Raising a lower bound a few operators at a time: 8 electrons in 6 orbitals of the molecule C[Se]O with its Se–O bond stretched to 2.45 Å

The molecule CH₄OSe (SMILES C[Se]O), with its Se–O bond stretched from 1.81 to 2.45 Å. Bond lengths in Å: C–Se 1.95. We keep 8 electrons in 6 localized RHF/def2-SVP orbitals, and freeze the other 44. Filled in the mean field: 1 = σ(Se–O), 2 = s(Se), 3 = σ(C–Se), 4 = p(Se). Empty: 5 = σ*(Se–O), 6 = σ*(C–Se).

Let a_p and b_p remove an up and a down electron from orbital p, and E_pq = a_p†a_q + b_p†b_q. Then H = Σ h_pq E_pq + ½ Σ (pq|rs) (E_pq E_rs − δ_qr E_ps) is defined by these rounded integrals, with h_pq = h_qp and (pq|rs) = (qp|rs) = (rs|pq). Any others are set to zero. That can drop small repulsion integrals, apart from their mean field, which we add to h. With that and the rounding, this H is only a model of the active space. Energies are in millihartree.
h11 = −2564, h22 = −3243, h33 = −3065, h44 = −2800, h55 = −2554, h66 = −2358, h12 = −96, h13 = −29, h14 = −3, h15 = −308, h16 = 28, h23 = −233, h25 = −68, h26 = 97, h35 = −11, h36 = 272, h56 = 29
(11|11) = 522, (11|22) = 284, (11|33) = 252, (11|44) = 273, (11|55) = 425, (11|66) = 246, (22|22) = 518, (22|33) = 338, (22|44) = 429, (22|55) = 360, (22|66) = 341, (33|33) = 564, (33|44) = 354, (33|55) = 302, (33|66) = 483, (44|44) = 432, (44|55) = 328, (44|66) = 333, (55|55) = 410, (55|66) = 291, (66|66) = 465
(12|12) = 23, (13|13) = 6, (14|14) = 8, (15|15) = 157, (16|16) = 7, (23|23) = 23, (24|24) = 89, (25|25) = 59, (26|26) = 42, (34|34) = 21, (35|35) = 12, (36|36) = 121, (45|45) = 18, (46|46) = 17, (56|56) = 15
(11|12) = 26, (11|13) = 10, (11|15) = −124, (11|16) = 12, (11|23) = 6, (11|25) = 48, (11|35) = 11, (11|36) = −37, (11|56) = −23, (22|12) = −6, (22|15) = 96, (22|23) = −9, (22|25) = −9, (22|26) = 26, (22|35) = −8, (22|36) = −82, (22|56) = 13, (33|13) = −5, (33|15) = 69, (33|16) = −17, (33|23) = 41, (33|25) = −7, (33|26) = −62, (33|36) = 45, (44|15) = 78, (44|16) = −6, (44|23) = 18, (44|26) = −14, (44|36) = −64, (55|12) = 12, (55|13) = 5, (55|15) = −37, (55|16) = 6, (55|23) = 11, (55|25) = 22, (55|26) = −7, (55|36) = −50, (55|56) = −9, (66|15) = 62, (66|16) = −15, (66|23) = 19, (66|26) = −38, (66|36) = 60, (66|56) = 6
(12|13) = 5, (12|25) = 36, (12|35) = 7, (12|56) = −6, (13|16) = −5, (13|25) = 7, (13|35) = 8, (13|36) = −7, (13|56) = −8, (14|45) = 12, (15|16) = −16, (15|23) = 6, (15|25) = −10, (15|36) = −20, (15|56) = 13, (16|35) = −7, (16|56) = 6, (23|25) = −5, (23|26) = −28, (23|36) = −11, (24|34) = 19, (24|45) = 6, (24|46) = −16, (25|26) = 8, (25|35) = 10, (25|36) = −5, (25|56) = −11, (26|36) = −12, (34|46) = −17, (35|56) = −12

E₀ is the lowest energy of this finite-basis H for 8 electrons with total spin 0. ⟨H⟩ is linear in the moments γ_pq = ⟨E_pq⟩ and Γ(pq|rs) = ⟨E_pq E_rs⟩ − δ_qr γ_ps, the spin-free one- and two-electron reduced density matrices (RDMs). As H is real, we can take the state to be real, with γ_pq = γ_qp and Γ(pq|rs) = Γ(rs|pq) = Γ(qp|sr). Minimizing ⟨H⟩ over all values of the moments that meet a chosen set of necessary conditions is a semidefinite program, and gives a lower bound (the variational 2-RDM method, or bootstrap).

Our operators are the excitations E_pq, the triplet excitations M_pq = √6 b_p†a_q, the singlet pairs S_pq = b_q a_p + b_p a_q, the triplet pairs T_pq = √6 a_q a_p, the hole pairs S† and T†, and c_p = √2 a_p and c†. The square roots only clear fractions. Averaging a state over all directions of its spin leaves γ and Γ unchanged, so we always do so, for trial states too. Then γ and Γ determine the averages of our operators' products. Normal ordering gives
⟨E_pq†E_rs⟩ = δ_pr γ_qs + Γ(qp|rs)
⟨M_pq†M_rs⟩ = 3δ_pr γ_qs − Γ(qp|rs) − 2Γ(qs|rp)
⟨S_pq†S_rs⟩ = Γ(pr|qs) + Γ(ps|qr)
⟨T_pq†T_rs⟩ = Γ(pr|qs) − Γ(ps|qr)
⟨c_p†c_q⟩ = γ_pq
For holes, replace γ_pq by 2δ_pq − γ_pq, and add 2δ_pq w_rs + 2δ_rs w_pq − δ_ps w_rq − δ_rq w_ps to each Γ(pq|rs), where w = δ − γ.

The N-representability conditions that we impose are:
- Sum rules, two for the number of electrons and one for the total spin: Σ γ_pp = 8, Σ_r Γ(pq|rr) = 7γ_pq and Σ_r Γ(pr|rq) = −2γ_pq.
- Box bounds: 0 ≤ γ_pp ≤ 2, 0 ≤ Γ(pp|qq) ≤ 4, and any other γ is within ±1 and Γ within ±2.
- ⟨A†A⟩ ≥ 0 for each single operator A above.
- The square O†O has ⟨O†O⟩ ≥ 0 for every real combination O of the operators in a chosen basis, so that their moment matrix ⟨A†B⟩ is positive semidefinite. It has a block for each type of operator, and the constant 1 counts as type E. Complete blocks give the P (S, T), Q (S†, T†) and G (E, M) conditions.

This H is small enough to diagonalize, so we do that first. To make a trial state, we take the main kets of the exact lowest state, and optimize and round their amplitudes. This trial state, which we don't normalize, gives an upper bound. In its kets, pq creates the singlet pair a_p†b_q† + a_q†b_p†, and pp creates a_p†b_p†.
ψ = 500|11 22 33 44⟩ − 151|22 33 44 55⟩ − 54|11 22 44 66⟩ + 31|15 22 33 44⟩ − 26|12 33 44 55⟩ − 20|11 33 44 55⟩ + 17|22 44 55 66⟩ + 14|22 33 44 56⟩ − 13|11 23 44 66⟩ − 13|11 33 44 66⟩ − 11|11 22 33 55⟩ − 9|13 22 44 56⟩ + 8|11 25 33 44⟩ − 7|11 22 33 66⟩ − 4|11 22 35 44⟩ − 4|15 22 44 66⟩ + 4|23 44 55 66⟩ + 4|33 44 55 66⟩ + 3|11 22 36 44⟩ − 3|11 26 33 44⟩ − 3|11 33 44 56⟩ + 3|12 44 55 66⟩ − 3|22 36 44 55⟩ + 2|11 25 36 44⟩ + 2|11 44 55 66⟩ + 2|12 33 44 56⟩
Its energy is U ≈ −13996.439, and its correlation energy, counted from its first ket, is 68. The orbitals hold 1.82, 1.99, 1.97, 2.00, 0.19 and 0.03 electrons. By the gap we mean U minus the lower bound, and by a gain or loss a rise or fall of the lower bound. We also solve with complete blocks beforehand, and use that bound and E₀ to judge our progress and decide when to stop.

We start from 36 operators, and add 27 by a quick search that, after each solve, takes the candidate with the highest estimated gain per operator. That gives this basis:
Complete blocks: S, T
Block M: M12, M22, M32, M33, M36
Block S†: all but S14†, S16†, S24†, S34†, S35†, S45†, S46† and S56†
Block T†: T12†, T13†, T15†, T23†, T25†, T26†, T36†
Block c†: c2†, c3†
The bound is then −14082.6.

At each step we look for single operators or small groups that would rule out the current minimizer, and shortlist them, mainly by cheap estimates that use ψ. We try each candidate by solving again, and keep the one that raises the bound most per operator. Those that we show or work through are picked afterwards: the winner, and a sample that favours large gains and violations. Choices are made before rounding, and ties or very near ties are broken arbitrarily. Gains, losses and computed bounds follow from the rounded gaps, so a very small gain or loss shows as zero. Moments, matrix entries, weights and other diagnostics are each rounded from unrounded values, so they can disagree in the last digits, or show as zero when small. Numbers are computed in floating point unless they are called proved. Proved bounds are rounded outwards, and the windows between them come from the printed numbers, as do percentages. By the minimizer we mean the optimal moments, taken near their analytic centre if they aren't unique.

The dual solution is a certificate: it writes ⟨H⟩ as the bound plus nonnegative terms, such as weighted squares. A term's slack is its value in ψ, so the slacks add up to the gap and show where the bound, or ψ, falls short. In a tight certificate, an operator's square can therefore have a large weight only if the operator nearly annihilates ψ. A certificate's split into squares isn't unique, so squares that we quote in different places can come from different splits. In tables, O combines the new operators, and perhaps some already in the basis, so that its square has a negative average at the minimizer.

Step 1. The gap is 86.2. We try 29 candidates, and show 7.
The off-diagonal moments that lower the minimizer's energy most, relative to ψ, are Γ(36|44) = 0.68 (0.03 in ψ; coefficient −128 in ⟨H⟩, counting every term with this moment), Γ(15|36) = 0.80 (0.03 in ψ; coefficient −40 in ⟨H⟩) and γ23 = 0.07 (0.01 in ψ; coefficient −466 in ⟨H⟩).
add | O | ⟨O†O⟩ | in ψ | gain
M25 | M25 + M33 | −1.0 | 0.03 | 2.1
M41 | M32 − M41 | −5.1 | 0.08 | 0.7
S35† | S12† + S35† | −0.78 | 0.036 | 14.9
S56† | S11† + 0.8 S13† − 0.4 S56† + 0.3 S55† | −0.29 | 0.18 | 7.3
T16† | T13† + 0.8 T16† | −1.0 | 0.33 | 8.2
T34† | T23† + T34† | −3.1 | <0.01 | 0.6
c1†, c4† | c4† + 0.9 c1† | −1.2 | 0.15 | 4.3
We keep S35†, which puts a singlet pair into σ(C–Se) and σ*(Se–O). Since S35† puts an electron into the nearly full σ(C–Se), it nearly annihilates ψ, and its square averages to only 0.023 there. The new certificate has S35† in the square of S35† + 0.51 S12† − 0.5 S23† − 0.15 S22† + …, with weight 16, and its cross terms with S35† supply −10 of the coefficient −10 of Γ(23|25) in ⟨H⟩.

Step 2. The gap is 71.3. We try 29 candidates, and show 9.
Slack in each block or other part of the certificate, leaving out any that rounds to zero: box bounds 3, M 1, S 29, S† 11, T 26, T† 1.
Terms with most slack, taking at most one from each block: the square of T16 − 0.9 T56 + 0.43 T13 + 0.39 T35 + … with weight 16 has 19; the square of S16 − 0.94 S56 + 0.37 S13 − 0.28 S35 + … with weight 34 has 11; the square of S33† + 0.92 S36† + 0.5 S22† + 0.29 S66† + … with weight 51 has 6.
(a) The minimizer has γ14 = 0.87 (0.00 in ψ; coefficient −6 in ⟨H⟩), γ11 = 1.75 and Γ(14|41) = −1.69. For O = E41 − 0.6,
⟨O†O⟩ = [γ11 + Γ(14|41)] + 0.36 − 1.2γ14 = 0.06 + 0.36 − 1.04 = −0.62, against 0.36 in ψ.
Adding the constant and E41 gains 3.7.
(b) The minimizer has Γ(11|36) = −0.57 (0.02 in ψ; coefficient −74 in ⟨H⟩). For A = S13† and B = S16†,
⟨A†A⟩ = 2 − γ11 − γ33 + Γ(11|33) + Γ(13|31) = 0.09
⟨A†B⟩ = −γ36 + Γ(11|36) + Γ(13|61) = −0.34, ⟨B†B⟩ = 2 − γ11 − γ66 + Γ(11|66) + Γ(16|61) = 0.22
So O = A + 0.8B has ⟨O†O⟩ = −0.31, against 0.11 in ψ.
Adding S16† gains 12.0.
Gains from other candidates: M41 → 0.9; T14† → 0.1; T16† → 7.6; T24† → 0.8; T35† → 4.9; T56† → 5.4; c1† and c4† → 4.5.
We keep S16†, which puts a singlet pair into σ(Se–O) and σ*(C–Se).

Step 3. The gap is 59.3. We try 30 candidates, and show 7.
The minimizer has Γ(11|36) = −0.48 (0.02 in ψ; coefficient −74 in ⟨H⟩) and Γ(13|61) = 0.37 (−0.01 in ψ; coefficient −10 in ⟨H⟩). For A = T13† and B = T16†,
⟨A†A⟩ = 6 − 3γ11 − 3γ33 + Γ(11|33) − Γ(13|31) = 0.05
⟨A†B⟩ = −3γ36 + Γ(11|36) − Γ(13|61) = −0.98, ⟨B†B⟩ = 6 − 3γ11 − 3γ66 + Γ(11|66) − Γ(16|61) = 0.70
So O = A + 0.7B has ⟨O†O⟩ = −1.0, against 0.25 in ψ.
Adding T16† gains 7.4.
Other candidates:
add | O | ⟨O†O⟩ | in ψ | gain
M34 | M34 + 0.7 M12 + 0.7 M22 | −2.0 | 0.27 | 0.0
M41 | M32 − M41 | −5.6 | 0.08 | 0.8
M42 | M42 + 0.9 M12 | −2.9 | 0.43 | 0.7
S56† | S13† − S22† + 0.7 S11† − 0.5 S56† | −0.44 | 0.41 | 8.5
T14† | T14† + T23† | −4.4 | <0.01 | 0.0
c1†, c4† | c4† + 0.9 c1† | −1.3 | 0.15 | 4.5
We keep S56†, which puts a singlet pair into σ*(Se–O) and σ*(C–Se). The new certificate has S56† in the square of S13† + 0.86 S11† − 0.64 S15† − 0.26 S56† + …, with weight 32, and its cross terms with S56† supply −28 of the coefficient −32 of Γ(15|16) in ⟨H⟩.

Step 4. The gap is 50.8. We try 30 candidates, and show 10.
Terms with most slack: the square of T16 − 0.88 T56 + 0.39 T13 + 0.37 T35 + … with weight 18 has 18; the square of S13† − 0.89 S22† + 0.81 S16† − 0.78 S33† + … with weight 16 has 5.
The minimizer has Γ(12|34) = −2 (0.00 in ψ; coefficient 0 in ⟨H⟩) and Γ(14|32) = 1.13 (0.00 in ψ; coefficient 0 in ⟨H⟩). For A = T13† and B = T24†,
⟨A†A⟩ = 6 − 3γ11 − 3γ33 + Γ(11|33) − Γ(13|31) = 0.07
⟨A†B⟩ = Γ(12|34) − Γ(14|32) = −3.13, ⟨B†B⟩ = 6 − 3γ22 − 3γ44 + Γ(22|44) − Γ(24|42) = 0.02
So O = A + B has ⟨O†O⟩ = −6.2, against 0.01 in ψ.
Adding T24† gains 0.7.
Other candidates:
add | O | ⟨O†O⟩ | in ψ | gain
1, E41 | E41 − 0.6 | −0.65 | 0.36 | 3.8
E36, E51 | E36 − 0.4 E51 | −0.19 | 0.29 | 1.5
M11 | M11 + 0.9 M36 + 0.7 M33 | −0.28 | 0.10 | 1.6
M14, M23, M44 | M14 − 0.8 M23 + 0.8 M44 | −8.9 | 0.56 | 3.8
M41 | M32 − M41 | −5.4 | 0.08 | 0.8
M55 | M55 + 0.9 M32 + 0.7 M22 | −0.32 | 0.076 | 1.2
T16† | T13† + 0.7 T16† | −0.88 | 0.25 | 6.4
T35† | T12† + T35† | −1.9 | 0.07 | 4.8
c1†, c4† | c4† + 0.9 c1† | −1.3 | 0.15 | 4.5
We keep T16†, which puts a triplet pair into σ(Se–O) and σ*(C–Se). The new certificate has T16† in the square of T13† − 0.94 T15† − 0.85 T25† + 0.75 T16† + …, with weight 5.5, and its cross terms with T16† supply −8.3 of the coefficient −10 of Γ(13|61) in ⟨H⟩.

Step 5. The gap is 44.4. We try 30 candidates, and show 10.
(a) The minimizer has γ14 = 0.87 (0.00 in ψ; coefficient −6 in ⟨H⟩). For A = S15† and B = S45†,
⟨A†A⟩ = 2 − γ11 − γ55 + Γ(11|55) + Γ(15|51) = 0.02
⟨A†B⟩ = −γ14 + Γ(14|55) + Γ(15|54) = −0.73, ⟨B†B⟩ = 2 − γ44 − γ55 + Γ(44|55) + Γ(45|54) = 0.01
So O = A + B has ⟨O†O⟩ = −1.4, against 0.02 in ψ.
Adding S45† gains 4.4.
(b) The minimizer has γ14 = 0.87 (0.00 in ψ; coefficient −6 in ⟨H⟩). For A = T46† and B = T16†,
⟨A†A⟩ = 6 − 3γ44 − 3γ66 + Γ(44|66) − Γ(46|64) = 0.01
⟨A†B⟩ = −3γ14 + Γ(14|66) − Γ(16|64) = −2.52, ⟨B†B⟩ = 6 − 3γ11 − 3γ66 + Γ(11|66) − Γ(16|61) = 0.57
So O = A + 0.9B has ⟨O†O⟩ = −4.1, against 0.43 in ψ.
Adding T46† gains 4.9.
(c) The minimizer has γ14 = 0.87 (0.00 in ψ; coefficient −6 in ⟨H⟩), γ11 = 1.73 and Γ(14|41) = −1.72. For O = E41 − 0.6,
⟨O†O⟩ = [γ11 + Γ(14|41)] + 0.36 − 1.2γ14 = 0.01 + 0.36 − 1.04 = −0.67, against 0.36 in ψ.
Adding the constant and E41 gains 4.3.
Gains from other candidates: E36 and E51 → 2.2; M43 → 0.0; S46† → 4.8; T24† → 0.7; T35† → 4.8; T45† → 4.5; c1† and c4† → 4.9.
We keep T46†, which puts a triplet pair into p(Se) and σ*(C–Se). Since T46† puts an electron into the nearly full p(Se), it nearly annihilates ψ, and its square averages to only 0.0026 there. The new certificate has T46† in the square of T46† + 0.17 T16† − 0.04 T15† + …, with weight 5.7, and its cross terms with T46† supply all of the coefficient −6 of γ14 in ⟨H⟩.

Step 6. The gap is 39.5. We try 29 candidates, and show 6.
The minimizer has Γ(13|35) = −0.60 (−0.08 in ψ; coefficient 16 in ⟨H⟩) and Γ(15|33) = 0.65 (0.16 in ψ; coefficient 138 in ⟨H⟩). For A = T35† and B = T13†,
⟨A†A⟩ = 6 − 3γ33 − 3γ55 + Γ(33|55) − Γ(35|53) = 0
⟨A†B⟩ = 3γ15 + Γ(13|35) − Γ(15|33) = −0.98, ⟨B†B⟩ = 6 − 3γ11 − 3γ33 + Γ(11|33) − Γ(13|31) = 0.18
So O = A + 0.9B has ⟨O†O⟩ = −1.6, against 0.08 in ψ.
Adding T35† gains 4.9.
Other candidates:
add | O | ⟨O†O⟩ | in ψ | gain
E15, E36, E51 | E36 − 0.6 E15 − 0.5 E51 | −0.46 | 0.20 | 4.4
M15, M44 | M44 − 0.7 M32 + 0.5 M15 | −0.91 | 0.17 | 3.3
M23 | M33 + 0.8 M23 | −0.056 | 0.018 | 0.4
M44 | M44 − 0.7 M32 | −0.39 | 0.036 | 2.4
c4† | c4† + 0.8 c2† | −0.084 | 0.0083 | 0.1
We keep T35†, which puts a triplet pair into σ(C–Se) and σ*(Se–O).

Step 7. The gap is 34.6. We try 31 candidates, and show 10.
(a) The minimizer has Γ(23|44) = −0.09 (0.01 in ψ; coefficient 36 in ⟨H⟩), Γ(24|43) = −0.037 (−0.007 in ψ; coefficient 38 in ⟨H⟩), γ22 = 1.96, γ44 = 1.993, Γ(22|33) = 3.76, Γ(23|32) = −1.88 and Γ(44|44) = 1.993. For O = M44 − 0.5 M32,
⟨O†O⟩ = [3γ44 − 3Γ(44|44)] + 0.25[3γ22 − 2Γ(22|33) − Γ(23|32)] + [Γ(23|44) + 2Γ(24|43)] = 0.000 + 0.060 − 0.164 = −0.104, against 0.018 in ψ.
Adding M44 gains 1.9.
(b) The minimizer has Γ(36|44) = 0.26 (0.03 in ψ; coefficient −128 in ⟨H⟩) and Γ(24|33) = 0.16 (0.00 in ψ; coefficient 0 in ⟨H⟩). For A = M43, B = M46 and C = M23,
⟨A†A⟩ = 3γ33 − 2Γ(33|44) − Γ(34|43) = 0.02
⟨A†B⟩ = 3γ36 − Γ(34|46) − 2Γ(36|44) = −0.40, ⟨B†B⟩ = 3γ66 − 2Γ(44|66) − Γ(46|64) = 0.01
⟨A†C⟩ = −Γ(23|34) − 2Γ(24|33) = −0.24, ⟨B†C⟩ = −Γ(23|64) − 2Γ(24|63) = −0.12, ⟨C†C⟩ = 3γ33 − 2Γ(22|33) − Γ(23|32) = 0.11
So O = A + 0.9B + 0.6C has ⟨O†O⟩ = −1.1, against 0.01 in ψ.
Adding M23, M43 and M46 gains 4.6, and separately they gain 0.5, 0.0 and 0.0.
Gains from other candidates: E15, E36 and E51 → 6.9; E36, E51 and E63 → 6.8; M31 → 0.1; M42 → 0.0; T24† → 0.7; T34† → 2.4; T56† → 4.2; c4† → 0.1.
We keep T56†, which puts a triplet pair into σ*(Se–O) and σ*(C–Se).

Step 8. The gap is 30.4. We try 31 candidates, and show 10.
The minimizer has Γ(36|44) = 0.27 (0.03 in ψ; coefficient −128 in ⟨H⟩), γ33 = 1.92, γ36 = 0.01, γ66 = 0.10, Γ(33|44) = 3.83, Γ(34|43) = −1.92, Γ(34|46) = −0.10, Γ(44|66) = 0.19 and Γ(46|64) = −0.10. For O = M43 + M46,
⟨O†O⟩ = [3γ33 − 2Γ(33|44) − Γ(34|43)] + [3γ66 − 2Γ(44|66) − Γ(46|64)] + 2[3γ36 − Γ(34|46) − 2Γ(36|44)] = 0.02 + 0.02 − 0.82 = −0.78, against 0.005 in ψ.
Adding M43 and M46 gains 3.5, though neither helps alone.
Other candidates:
add | O | ⟨O†O⟩ | in ψ | gain
E15, E36, E51 | E36 − 0.7 E15 − 0.5 E51 | −0.44 | 0.17 | 5.3
E36, E51, E63 | E36 − 0.3 E51 + 0.2 E63 | −0.19 | 0.16 | 5.5
M42 | M42 + 0.9 M22 | −0.44 | 0.020 | 0.0
M44 | M44 − 0.5 M32 | −0.11 | 0.018 | 2.1
S24†, S34†, S46† | S24† − S46† + 0.9 S34† | −0.92 | 0.001 | 6.7
S34† | S34† + S44† | −0.38 | 0.002 | 0.0
T24† | T24† + T46† | −0.42 | 0.003 | 0.6
T34† | T34† + T46† | −0.66 | 0.003 | 1.8
T45† | T25† + T45† | −0.42 | 0.009 | 0.0
We keep S24†, S34† and S46†. The new certificate has S46† in the square of S24† + 0.99 S34† − 0.47 S46† + …, with weight 28, and its cross terms with S46† supply −26 of the coefficient −28 of Γ(26|44) in ⟨H⟩.

Step 9. The gap is 23.70. We try 30 candidates, and show 7.
Terms with most slack: the square of T13† + 0.45 T35† + 0.31 T16† + 0.25 T23† + … with weight 23 has 6; the square of T56 − 0.77 T16 − 0.33 T35 + 0.23 T26 + … with weight 11 has 3.5.
Off the diagonal, the energy is lowered most by Γ(15|36) = 0.57 (0.03 in ψ; coefficient −40 in ⟨H⟩), Γ(36|44) = 0.15 (0.03 in ψ; coefficient −128 in ⟨H⟩), Γ(36|36) = −0.33 (−0.21 in ψ; coefficient 121 in ⟨H⟩) and γ23 = 0.018 (0.007 in ψ; coefficient −466 in ⟨H⟩).
The minimizer has γ24 = 0.057 (0.00 in ψ; coefficient 0 in ⟨H⟩), γ22 = 1.98 and γ44 = 1.99. For O = c4† + 0.9 c2†,
⟨O†O⟩ = [2 − γ44] + 0.81[2 − γ22] − 1.8γ24 = 0.010 + 0.016 − 0.103 = −0.077, against 0.010 in ψ.
Adding c4† gains 0.04.
Other candidates:
add | O | ⟨O†O⟩ | in ψ | gain
E15, E36, E51 | E36 − 0.7 E15 − 0.5 E51 | −0.41 | 0.17 | 6.20
E15, E36, E51, E63 | E36 − 0.9 E15 − 0.5 E51 + 0.4 E63 | −0.85 | 0.25 | 8.99
M44 | M44 − 0.5 M36 | −0.068 | 0.019 | 0.61
M46 | M46 + 0.6 M33 + 0.3 M36 | −0.043 | 0.0089 | 0.02
T34† | T34† + 0.9 T26† | −0.43 | 0.020 | 1.16
T45† | T45† + 0.8 T13† | −0.35 | 0.006 | 0.01
We keep E15, E36, E51 and E63. To see why E36 and E63 go together, note that E36|11 22 44 66⟩ = E63|11 22 33 44⟩. These kets have amplitudes −54 and 500 in ψ, so they cancel in E36 + 0.11 E63. Its square averages to 0.0023 in ψ, against 0.025 for E36 alone. The new certificate has E63 in the square of E36 − 0.17 E15 + 0.15 E63 − 0.11 E51, with weight 97, and its cross terms with E63 supply 30 of the coefficient 121 of Γ(36|36) in ⟨H⟩.

Step 10. The gap is 14.71. We try 30 candidates, and show 8.
Slack by part: single operators 0.2, E 0.8, M 0.2, S 3.8, S† 2.8, T 1.9, T† 5.0.
The minimizer has Γ(22|34) = 0.12 (0.00 in ψ; coefficient 0 in ⟨H⟩) and Γ(23|42) = −0.11 (0.00 in ψ; coefficient 0 in ⟨H⟩). For A = T23† and B = T24†,
⟨A†A⟩ = 6 − 3γ22 − 3γ33 + Γ(22|33) − Γ(23|32) = 0.01
⟨A†B⟩ = −3γ34 + Γ(22|34) − Γ(23|42) = 0.18, ⟨B†B⟩ = 6 − 3γ22 − 3γ44 + Γ(22|44) − Γ(24|42) = 0
So O = A − B has ⟨O†O⟩ = −0.35, against less than 0.001 in ψ.
Adding T24† gains 0.53.
Other candidates:
add | O | ⟨O†O⟩ | in ψ | gain
E11, E44 | E36 + 0.5 E11 − 0.5 E44 | −0.19 | 0.11 | 5.00
E44 | E36 + 0.15 E63 − 0.07 E44 | −0.012 | 0.021 | 1.12
M41, M44 | M41 − M44 | −0.68 | 0.004 | 2.28
M44 | M44 − 0.7 M36 | −0.21 | 0.037 | 2.28
T14† | T14† − T35† | −0.65 | 0.068 | 0.00
T34† | T34† + T46† | −0.82 | 0.003 | 4.08
c4† | c4† + 0.9 c2† | −0.045 | 0.010 | 0.06
We keep T34†, which puts a triplet pair into σ(C–Se) and p(Se).

Step 11. The gap is 10.63. We try 30 candidates, and show 7.
Slack by part: single operators 0.3, E 0.6, M 0.2, S 3.1, S† 3.1, T 1.4, T† 1.9.
Off the diagonal, the energy is lowered most by Γ(36|55) = 0.09 (0.01 in ψ; coefficient −100 in ⟨H⟩), Γ(36|36) = −0.26 (−0.21 in ψ; coefficient 121 in ⟨H⟩), γ26 = −0.033 (−0.011 in ψ; coefficient 194 in ⟨H⟩) and γ15 = 0.085 (0.079 in ψ; coefficient −616 in ⟨H⟩).
add | O | ⟨O†O⟩ | in ψ | gain
E11, E44 | E36 + 0.3 E11 − 0.3 E44 + 0.1 E63 | −0.027 | 0.029 | 1.04
E25 | E25 − E36 − 0.2 E63 | −0.049 | 0.023 | 0.52
M42 | M42 + 0.9 M22 + 0.4 M12 | −0.23 | 0.046 | 0.08
S14† | S14† + S44† | −1.0 | <0.01 | 0.35
T24† | T24† + 0.9 T46† | −0.31 | 0.002 | 0.88
T45† | T45† + 0.9 T15† | −0.24 | 0.006 | 0.06
c1†, c4† | c4† + 0.8 c2† + 0.4 c1† | −0.058 | 0.018 | 0.09
We keep T24†, which puts a triplet pair into s(Se) and p(Se). The new certificate has T24† in the square of T24† + 0.31 T34† + 0.04 T46†, with weight 32, and its cross terms with T24† supply 20 of the coefficient 36 of Γ(23|44) in ⟨H⟩.

Step 12. The gap is 9.75. We try 30 candidates, and show 9.
Terms with most slack: the square of T16 − 0.72 T36 − 0.72 T56 − 0.45 T35 + … with weight 6.9 has 1.1; the square of S16 − 0.58 S56 − 0.45 S66 − 0.33 S26 + … with weight 27 has 1.0; the square of S22† − 0.51 S13† + 0.42 S33† + 0.35 S36† + … with weight 47 has 1.0.
add | O | ⟨O†O⟩ | in ψ | gain
E11 | E36 − 0.7 E15 − 0.28 E51 + 0.16 E63 + 0.06 E11 | −0.0081 | 0.015 | 0.14
E25 | E25 − E36 − 0.2 E63 | −0.055 | 0.023 | 0.44
E55 | E36 − 0.2 E55 + 0.14 E63 | −0.010 | 0.015 | 0.35
E56 | E36 + 0.5 E56 + 0.2 E15 + 0.1 E63 | −0.0066 | 0.014 | 0.12
M42 | M42 + 0.9 M22 + 0.4 M12 | −0.20 | 0.046 | 0.09
S14† | S14† + S44† | −0.77 | 0.002 | 0.24
S45† | S26† + S45† | −0.12 | 0.009 | 0.30
T14† | T14† + 0.9 T35† | −0.66 | 0.055 | 0.36
c1†, c4† | c4† + 0.8 c2† + 0.4 c1† | −0.056 | 0.018 | 0.09
We keep E25, which moves an electron from σ*(Se–O) to s(Se). The new certificate has E25 in the square of E36 − 0.14 E15 + 0.14 E63 − 0.09 E25 + …, with weight 125, and its cross terms with E25 supply −3.1 of the coefficient −10 of Γ(25|36) in ⟨H⟩.

Step 13. The gap is 9.31. We try 30 candidates, and show 6.
add | O | ⟨O†O⟩ | in ψ | gain
E55 | E36 − 0.2 E55 + 0.1 E63 | −0.013 | 0.014 | 0.48
M11, M41 | M11 + M41 | −0.50 | 0.043 | 0.09
S14† | S14† + S44† | −0.32 | 0.002 | 0.15
S45† | S45† − 0.8 S13† | −0.093 | 0.0034 | 0.14
T14† | T14† + 0.9 T35† | −0.52 | 0.055 | 0.31
c1†, c4† | c4† + 0.8 c2† + 0.4 c1† | −0.059 | 0.018 | 0.10
We keep E55, which counts the electrons in σ*(Se–O).

With 18 operators added, the bound is −14005.27 and the gap is 8.83. We stop here to keep the program small.

Gains from completing one block: E → 4.46; M → 4.63; S† → 1.16; T† → 1.13.
Completing every block, which gives all of P, Q and G, would leave a gap of 2.142. Adding the T1 and T2 conditions as well, ⟨O†O + OO†⟩ ≥ 0 for every cubic O, would leave 0.285.

To see which of the first 12 choices still matter, we take each out of the final basis in turn:
operators | gain when added | loss if removed now
S35† | 14.9 | 13.97
S16† | 12.0 | 4.62
S56† | 8.5 | 4.19
T16† | 6.4 | 4.02
T46† | 4.9 | 3.10
T35† | 4.9 | 8.70
T56† | 4.2 | 0.87
S24†, S34†, S46† | 6.7 | 6.47
E15, E36, E51, E63 | 8.99 | 13.14
T34† | 4.08 | 3.37
T24† | 0.88 | 0.68
E25 | 0.44 | 0.57

Call an orbital full if it holds over 1.5 electrons in ψ, empty if under 0.5, and otherwise half-full. This is what the bound loses when a whole class of operators is taken out of the basis, leaving aside the constant and any linear operators:
block | takes electrons from | puts them into | operators | loss
E | empty | full | 3 | 13.14
E | full | empty | 2 | 13.14
E | empty | empty | 1 | 0.48
M | full | full | 4 | 0.16
M | empty | full | 1 | 0.00
S | full, full | – | 10 | 74.2
S | empty, full | – | 8 | 170.4
S | empty, empty | – | 3 | 149.4
S† | – | full, full | 9 | 805
S† | – | empty, full | 7 | 521
S† | – | empty, empty | 3 | 111.7
T | full, full | – | 6 | 0.09
T | empty, full | – | 8 | 21.6
T | empty, empty | – | 1 | 20.65
T† | – | full, full | 5 | 212.0
T† | – | empty, full | 7 | 242.7
T† | – | empty, empty | 1 | 0.87

The sum-of-squares certificate for the conditions that we chose, rounded to rational numbers and verified in exact arithmetic, proves E₀ ≥ −14005.27. These are some of its main squares:
weight | operator | slack
147 | S15† − 0.61 S11† + 0.14 S22† − 0.12 S55† + … | 0.1
143 | S22† + 0.15 S23† + 0.15 S44† + 0.12 S26† + … | 0.6
130 | E36 + 0.14 E63 − 0.13 E15 − 0.09 E25 + … | 0.7
113 | S12† + 0.21 S11† + 0.17 S13† + 0.05 S16† + … | 0.1
100 | S66 + 0.5 S36 − 0.16 S26 + 0.12 S33 + … | 0.7
60 | S15 − 0.78 S55 − 0.3 S11 − 0.16 S25 + … | 0.5
Note that S11†|22 33 44 55⟩ = S55†|11 22 33 44⟩. These kets have amplitudes −151 and 500 in ψ, so they cancel in S11† + 0.3 S55†. Its square averages to 0.0058 in ψ, against 0.33 for S11† alone.

With the trial state, we have proved −14005.27 ≤ E₀ ≤ −13996.43, a window of 8.84, or 13% of ψ's correlation energy. Our earlier diagonalization gave E₀ ≈ −13996.71, so the lower bound is off by 8.56 and the upper by 0.28.